²⁶F in the d5/2–s1/2–d3/2 shell model with pairing and quadrupole forces, spin 1

²⁶F is modelled as one proton and nine neutrons outside an inert ¹⁶O core, in the finite basis of the orbits 0d5/2, 1s1/2 and 0d3/2 at ε = 0, 0.9 and 5.1 MeV. They interact only through isovector pairing of time-reversed states, with G = 0.8 MeV (so that a J = 0 pair in one orbit gains (j + ½)G), and the force −0.4 MeV·(r₁r₂/b²)² P₂(cos θ₁₂) between distinct nucleons, for oscillator orbitals of length b. Bound E, the lowest of the 66 levels with spin I = 1.

Bounds are rounded outwards (lower ones down, upper ones up). Gaps come from the printed numbers, and each set of other percentages is rounded to sum to 100%, counting any unlisted rest.

Diagonal elements of the interaction V, in MeV:
d5/2–d5/2, J = 0…5: −3.52, −0.74, −0.11, 0.46, 0.56, −0.40
d5/2–s1/2, J = 2, 3: 0.16, −0.80 (T = 0) and −0.16, 0.80 (T = 1)
d5/2–d3/2, J = 1…4: −0.87, 0.30, 0.43, −0.40 (T = 0) and −0.70, −0.08, 0.80, −0.16 (T = 1)
s1/2–s1/2, J = 0, 1: −0.80, 0
s1/2–d3/2, J = 1, 2: −0.80, −0.16 (T = 0) and 0.80, 0.16 (T = 1)
d3/2–d3/2, J = 0…3: −2.58, −0.20, 0.59, −0.20
Between J = 0 pairs in d5/2, s1/2, d3/2, V ≈ [−3.52, −2.77, −2.30; −2.77, −0.80, −2.26; −2.30, −2.26, −2.58].

Average over all determinants of protons (d5/2)¹, neutrons (d5/2)⁶ (s1/2)² (d3/2)¹. Pair counts times means of the unrounded V, isospin 0 then 1, are 3.5·(−0.160) + 17.5·0.064 for d5/2–d5/2, 1·(−0.400) + 13·0.400 for d5/2–s1/2, 0.5·(−0.070) + 6.5·0.070 for d5/2–d3/2, 1·(−0.800) for s1/2–s1/2 and 2·0.400 for s1/2–d3/2. With Σε = 6.9, this centroid, taken without regard to spin, is 12.68.

H is the sum over 45 pairs of V + (ε₁ + ε₂)/9, whose lowest eigenvalues, with their (J, T), are at least −6.994 (0, 1), −2.287 (1, 0), −1.714 (3, 0) and −1.538 (2, 1). So E ≥ 45·(−6.994) ≥ −314.73. By Yang's bound one pair state holds at most 10·16/(2·24) = 10/3 pairs, so filling the multiplets gives E ≥ 10·(−6.994) + 10·(−2.287) + (70/3)·(−1.714) + (5/3)·(−1.538) ≥ −135.37.

Minimizing ⟨H⟩ over two-body density matrices that obey necessary conditions gives a lower bound. Coupled to good angular momentum, the matrix has 63 entries, with ⟨I²⟩ = 2 (which fixes the spin only on average) and ⟨T²⟩ ≥ 20. D, Q and G require ⟨O†O⟩ ≥ 0 for O = aa, a†a† and a†a, and T1 and T2 require ⟨O†O + OO†⟩ ≥ 0 for a†a†a† and a†a†a, in blocks labelled by the rank and isospin of O. Where a row's optimum clearly violates a block not yet imposed, one is named. The last row gives up isospin averaging, to fix exactly Z = 1 valence proton.
conditions | blocks, largest size | E ≥ | gap | violated eigenvalue | time
D | 10, 5 | −175.11 | 6830% | G(1, 0): −6.3 | 30 ms
DQ | 20, 5 | −170.76 | 6669% | G(1, 0): −4.0 | 50 ms
DG | 22, 8 | −5.61 | 575% | T2(3/2, 1/2): −0.15 | 80 ms
DQG | 32, 8 | −5.61 | 575% | T2(3/2, 1/2): −0.15 | 90 ms
+T1 | 45, 22 | −2.65 | 466% | T2(3/2, 1/2): −0.11 | 0.2 s
+T2 | 60, 66 | 1.19 | 324% | – | 1 s
+sharp Z | 64, 130 | 7.21 | 102% | – | 20 s
From above, diagonalization (369 states, 50 ms) gives 9.97. So 7.21 ≤ E ≤ 9.97 MeV, with the lower bound from the +sharp Z row, whose own certificate isn't printed. Gaps to that upper bound are shares of 2.71 MeV, the trial state's gain below the centroid.

In the trial state, the DQG certificate's squares make up its gap of 15.58 MeV (G 50%, D 50%). Of its 12 G blocks, these matter most. Listed, from unrounded values, are the lowest eigenvalue at the DQ optimum, the MeV lost if the block is dropped, its squares' value in the trial state, and the main transitions in its leading square (where that is well determined).
block | eigenvalue | loss | value | transitions
(3, 0) | −1.94 | 13 | 2.84 | 31% d5/2→d5/2, 28% s1/2→d5/2, 23% d5/2→s1/2
(1, 0) | −4.00 | 13 | 1.95 | 72% d3/2→d5/2, 18% d3/2→d3/2, 8% s1/2→s1/2
(2, 0) | −2.79 | 9.2 | 1.49 | 61% d3/2→d5/2, 19% d5/2→d5/2, 5% d3/2→s1/2
(5, 0) | −0.88 | 0.80 | 0.74 | 100% d5/2→d5/2
(4, 0) | −1.32 | 0.75 | 0.39 | 85% d3/2→d5/2, 15% d5/2→d3/2
(0, 0) | 1.34 | 0.61 | 0.44 | –

The orbits' occupations (uncertified), and the number of pairs in the fullest J = 0 isotriplet:
optimum | d5/2 | s1/2 | d3/2 | pairs
DQ | 4.43 | 2.00 | 3.57 | 25.95
DQG | 5.81 | 1.82 | 2.37 | 2.37
+T1 | 5.68 | 1.58 | 2.74 | 2.43
+T2 | 6.14 | 1.64 | 2.22 | 2.00
diagonalization | 6.76 | 1.79 | 1.45 | 1.19

The lowest level of each of these spins, with the same H, has these two lower bounds and upper bound:
I | DQG | +T2, proton number fixed exactly | E ≤
0 | −5.89 | 8.09 | 11.20
1 | −5.61 | 7.21 | 9.97
2 | −5.06 | 6.92 | 10.36
3 | −4.22 | 7.37 | 10.97
4 | −3.06 | 8.87 | 10.65
5 | −1.59 | 11.26 | 13.99
6 | 0.22 | 14.47 | 17.02
These figures can't order I = 0, 2, 3 or 4 against I = 1. Above the I = 1 level, I = 5 lies at 1.29 to 6.78 and I = 6 lies at 4.50 to 9.81 MeV.